Band bottom of a hexagonal array of quantum dots with space group P3̄m1

A particle in the infinite continuum has H = −∇²/(4π²) + V. The cell is spanned by two unit vectors 120° apart and a perpendicular one of length 0.8. With centres in fractional coordinates, V = −3 in balls of radius 0.19 centred at (1/3, 2/3, 0.4) and (2/3, 1/3, 0.6); and V = 0 elsewhere. Bound its least energy E₀.

Bounds are rounded outwards (lower ones down, upper ones up), and each term in a sum's upper bound is rounded up. Percentage widths come from the printed numbers.

The balls fill f = 2×(4π/3)×0.19³/(0.8×√3/2) ≈ 0.08294 of the cell. So ⟨V⟩ ≈ −0.24882, its variance is σ² ≈ 0.6845, and −3 ≤ E₀ ≤ −0.248. Wave vectors are listed in the reciprocal basis, so exp(2πi G·r) is periodic for integers G = (h, j, l), and |G|² = (4/3)[h² + hj + j² + 1.171875l²]. The ground state is periodic, and every wave but the constant has kinetic energy t = |G|² ≥ 4/3. Temple's bound fails, since 4/3 − 3 doesn't exceed ⟨V⟩. Capping all those t at 4/3 lowers H to 4/3 + V minus 4/3 times the projector on the constant. So E is a lower bound if 4/3 + V − E is positive, with harmonic mean at least 4/3. At E = −1.847 that mean is 1/(0.08294/(4/3 − 1.153) + 0.91706/(4/3 + 1.847)) ≈ 1.3364.

The Fourier coefficients are V(G) = V f F S, where F = 3(sin x − x cos x)/x³ at x = 2π|G| × radius, and S is the mean of exp(−2πi G·r) over the centres. Let w sum |V(G)|² over a set of equivalent G, so that by Parseval the w total σ². Off the constant, H ≥ t − 3, so by the Schur complement any E below −5/3 with Σ w/(t − 3 − E) ≤ ⟨V⟩ − E is a lower bound. Try E = −1.724, with F and w calculated from unrounded values:

G | count | t | x | F | S | w | w/(t − 1.276) ≤
(1, 0, 0) | 6 | 4/3 | 1.38 | 0.822 | −0.5 | 0.06281 | 1.0956
(0, 0, 1) | 2 | 1.5625 | 1.49 | 0.794 | −0.809 | 0.05113 | 0.1785
(1, 0, 1) | 6 | 139/48 | 2.03 | 0.644 | −0.105 | 0.00168 | 0.0011
(0, 1, 1) | 6 | 139/48 | 2.03 | 0.644 | 0.914 | 0.1284 | 0.0793
(1, 1, 0) | 6 | 4 | 2.39 | 0.535 | 1 | 0.1061 | 0.0390
(2, 0, 0) | 6 | 16/3 | 2.76 | 0.420 | −0.5 | 0.0163 | 0.0041
(1, 1, 1) | 12 | 5.5625 | 2.82 | 0.402 | −0.809 | 0.07840 | 0.0183
(0, 0, 2) | 2 | 6.25 | 2.98 | 0.350 | 0.309 | 0.00145 | 0.0003

The remaining 0.238, or 35% of σ², has t ≥ 331/48 and adds at most 0.0424. The total, 1.4586, is under ⟨V⟩ − E ≥ 1.4751, so E₀ ≥ −1.724, which beats −1.847.

In real space, cut out a ball of radius 0.299 around each dot, with a free (Neumann) wall, which can only lower the energy. These don't overlap, and H ≥ 0 between them. At E = −1.055 the radial solution sin(qr)/r has q ≈ 8.7627, no node, and u′/u ≈ −6.090 at r = 0.19. The outer solution, with decay rate 6.45366 and no slope at the wall, has the lower value −6.094 there. Joined, they make a positive u with Hu ≥ Eu, so E₀ ≥ −1.055, which is better than −1.724.

Now keep all waves below t = Λ, and write [g] for a function's matrix in them. Schur's bound subtracts ([V²] − [V]²)/(Λ − 3 − E) from [V]. Capping the kinetic energy at Λ replaces [V] by [1/(Λ + V − E)]⁻¹ − Λ + E, since a positive g is at least [1/g]⁻¹. Either way, E is a lower bound if t plus that matrix has no eigenvalue below E.

waves | Λ | Ritz (upper) | Schur | capped | width/(⟨V⟩ − E₀) | time
1 | 4/3 | −0.24 | −2.05 | −1.85 | 428% | 4 ms
21 | 4 | −0.42 | −1.10 | −0.85 | 114% | 5 ms
47 | 6.90 | −0.55 | −0.77 | −0.70 | 40% | 8 ms
149 | 14.1 | −0.619 | −0.655 | −0.651 | 8.5% | 31 ms
393 | 26.9 | −0.621 | −0.637 | −0.636 | 4.0% | 0.2 s
977 | 148/3 | −0.6253 | −0.6306 | −0.6305 | 1.4% | 2.5 s

So −0.6305 ≤ E₀ ≤ −0.6253. The table's percentages take ⟨V⟩ − E₀ as 0.37648. From 149 waves on, the width falls about as Λ^−1.5. The Ritz state has kinetic energy 0.61, and 41% of its weight in the balls, which fill 8.3%.

Second-order perturbation theory has Σw/t ≈ 0.0471 + 0.0327 + 0.0006 + 0.0443 + 0.0265 + 0.0031 + 0.0141 + 0.0002, plus at most 0.0346. Its energy, in [−0.453, −0.417], is provably too high.

At other strengths:

V scaled by | ⟨V⟩ | capped, one wave | E₀ from 393 waves
−1 | 0.249 | 0.077 | [0.1402, 0.1423]
0.25 | −0.062 | −0.119 | [−0.0761, −0.0756]
1 | −0.249 | −1.847 | [−0.636, −0.621]
4 | −0.995 | −10.790 | [−7.75, −7.56]